Replacing the long-range repulsion in a C₁₀H₁₀ non-Kekulé diradical with one octagon by a short-range lower bound

The molecule is C₁₀H₁₀, with the SMILES [CH2]C1=CC=CC=CC([CH2])=C1. Its 10 carbons, numbered in that order, have one π orbital each, and the 10 bonds are 1–2–…–9, 2–10 and 8–10. The Hamiltonian is H = −t Σ hᵢⱼ + U Σ nᵢ↑nᵢ↓ + Σ Vᵢⱼ(nᵢ − 1)(nⱼ − 1), where hᵢⱼ = Σσ (c†ᵢσ cⱼσ + h.c.) hops along a bond. Here t = 2.4 eV and U = 11.13 eV. The geometry is idealized as flat, with bonds of 1.4 Å, regular rings and radial bonds from the rings. The last sum has each pair of atoms once. At r Å apart, Vᵢⱼ is the Mataga–Nishimoto form U/(1 + Ur/14.4) rounded to 0.01 eV, which at the shortest distances gives 5.35 eV at 1.40 Å, 3.98 eV at 2.328 Å and 3.71 eV at 2.59 Å.

E₀ is the lowest energy of this finite Pariser–Parr–Pople model with 10 π electrons. How much of the repulsion can a short-range model keep, while staying below it as an operator?

Bounds are rounded outwards (lower ones down, upper ones up), and the uniform repulsion W is rounded down. Errors come from the printed numbers.

Up to one-body terms the repulsion is ½Σᵢⱼ Vᵢⱼnᵢnⱼ, with Vᵢᵢ = U. Its rows for inequivalent atoms are:
atom 1: 11.13, 5.35, 3.98, 2.88, 2.40, 2.27, 2.40, 2.88, 2.46, 3.98
atom 2: 5.35, 11.13, 5.35, 3.71, 3.08, 2.91, 3.08, 3.71, 2.88, 5.35
atom 3: 3.98, 5.35, 11.13, 5.35, 3.71, 3.08, 2.91, 3.08, 2.40, 3.71
atom 4: 2.88, 3.71, 5.35, 11.13, 5.35, 3.71, 3.08, 2.91, 2.27, 3.08
atom 5: 2.40, 3.08, 3.71, 5.35, 11.13, 5.35, 3.71, 3.08, 2.40, 2.91
atom 10: 3.98, 5.35, 3.71, 3.08, 2.91, 3.08, 3.71, 5.35, 3.98, 11.13

Put xᵢ = nᵢ − 1, so that Σxᵢ = 0; all eigenvalues below are on such neutral vectors. If V − W is positive semidefinite on them, dropping ½x·(V − W)x can only lower the energy. This is Onsager's argument, and it leaves the repulsion W and a one-body potential. The simpler model's ground state, tried in the full H, also gives an upper bound. A uniform on-site W can be as large as V's least eigenvalue, 4.568 eV, whose charge pattern is (0.07, −0.42, 0.33, −0.32, 0.30, −0.32, 0.33, −0.42, 0.07, 0.36). With W = 4.56 eV, the dropped term's mean in H's numerical ground state is spread over V's eigenvectors as follows.

eigenvalue v | ⟨x²⟩ along it | ½(v − 4.56)⟨x²⟩
4.568 | 0.5135 | 0.002
4.903 | 0.4754 | 0.082
4.952 | 0.4669 | 0.092
5.732 | 0.3907 | 0.229
6.620 | 0.2744 | 0.283
6.932 | 0.2524 | 0.299
7.970 | 0.1656 | 0.282
12.669 | 0.0838 | 0.340
13.125 | 0.0797 | 0.341

A small semidefinite program then chooses, for each of three ranges, a W that is positive semidefinite on neutral vectors and makes that mean nearly least, and V − W ⪰ 0 is checked exactly after rounding. The table has one entry of each symmetry class where some W isn't 0.

atom or pair | V | W on-site | W up to one bond | W up to two bonds
1 | 11.13 | 6.91 | 6.39 | 8.06
2 | 11.13 | 3.92 | 5.72 | 7.10
3 | 11.13 | 5.06 | 6.53 | 7.88
4 | 11.13 | 4.31 | 6.63 | 7.39
5 | 11.13 | 4.85 | 6.18 | 8.03
10 | 11.13 | 5.24 | 6.72 | 7.82
1–2 | 5.35 | 0 | 0.60 | 1.86
2–3 | 5.35 | 0 | 0.68 | 2.02
2–10 | 5.35 | 0 | 1.02 | 1.87
3–4 | 5.35 | 0 | 1.25 | 1.99
4–5 | 5.35 | 0 | 0.95 | 2.11
1–3 | 3.98 | 0 | 0 | 1.23
1–10 | 3.98 | 0 | 0 | 0.99
2–4 | 3.71 | 0 | 0 | 0.12
2–8 | 3.71 | 0 | 0 | 0.39
3–5 | 3.71 | 0 | 0 | 0.65
3–10 | 3.71 | 0 | 0 | 0.68
4–6 | 3.71 | 0 | 0 | 0.64

Each interacting model's energy is certified by Barta's inequality in Lieb's cone of spin-reflection-positive states, in about 0.5 s. The best determinant found, with Sᶻ = 1, gives −15.757 eV, which is 1.488 eV above the last row's upper bound. Errors are measured from that bound, as shares of this correlation energy.

W | largest eigenvalue of V − W | dropped term's mean in H's state | Σ⟨nᵢ↑nᵢ↓⟩ in the simpler model | E₀ ≥ | E₀ ≤ | lower bound's error
none (Hartree) | 13.13 | 8.111 | degenerate | −28.457 | – | 753%
uniform on-site | 8.57 | 1.950 | 1.61 | −19.485 | −16.885 | 151%
on-site | 8.11 | 1.537 | 1.54 | −18.994 | −16.984 | 118%
up to one bond | 5.67 | 0.675 | 1.44 | −17.972 | −17.185 | 49%
up to two bonds | 2.08 | 0.251 | 1.38 | −17.504 | −17.237 | 17%
all of V | 0.00 | 0.000 | 1.35 | −17.246 | −17.245 | –

Cutting V off in the fluctuations x, while keeping the one-body potential, isn't safe. Taking U alone or U and the bonds' Vᵢⱼ as W leaves least eigenvalues of −6.56 and −7.27 eV in V − W, and gives energies of about −11.889 and −17.159 eV, both above E₀.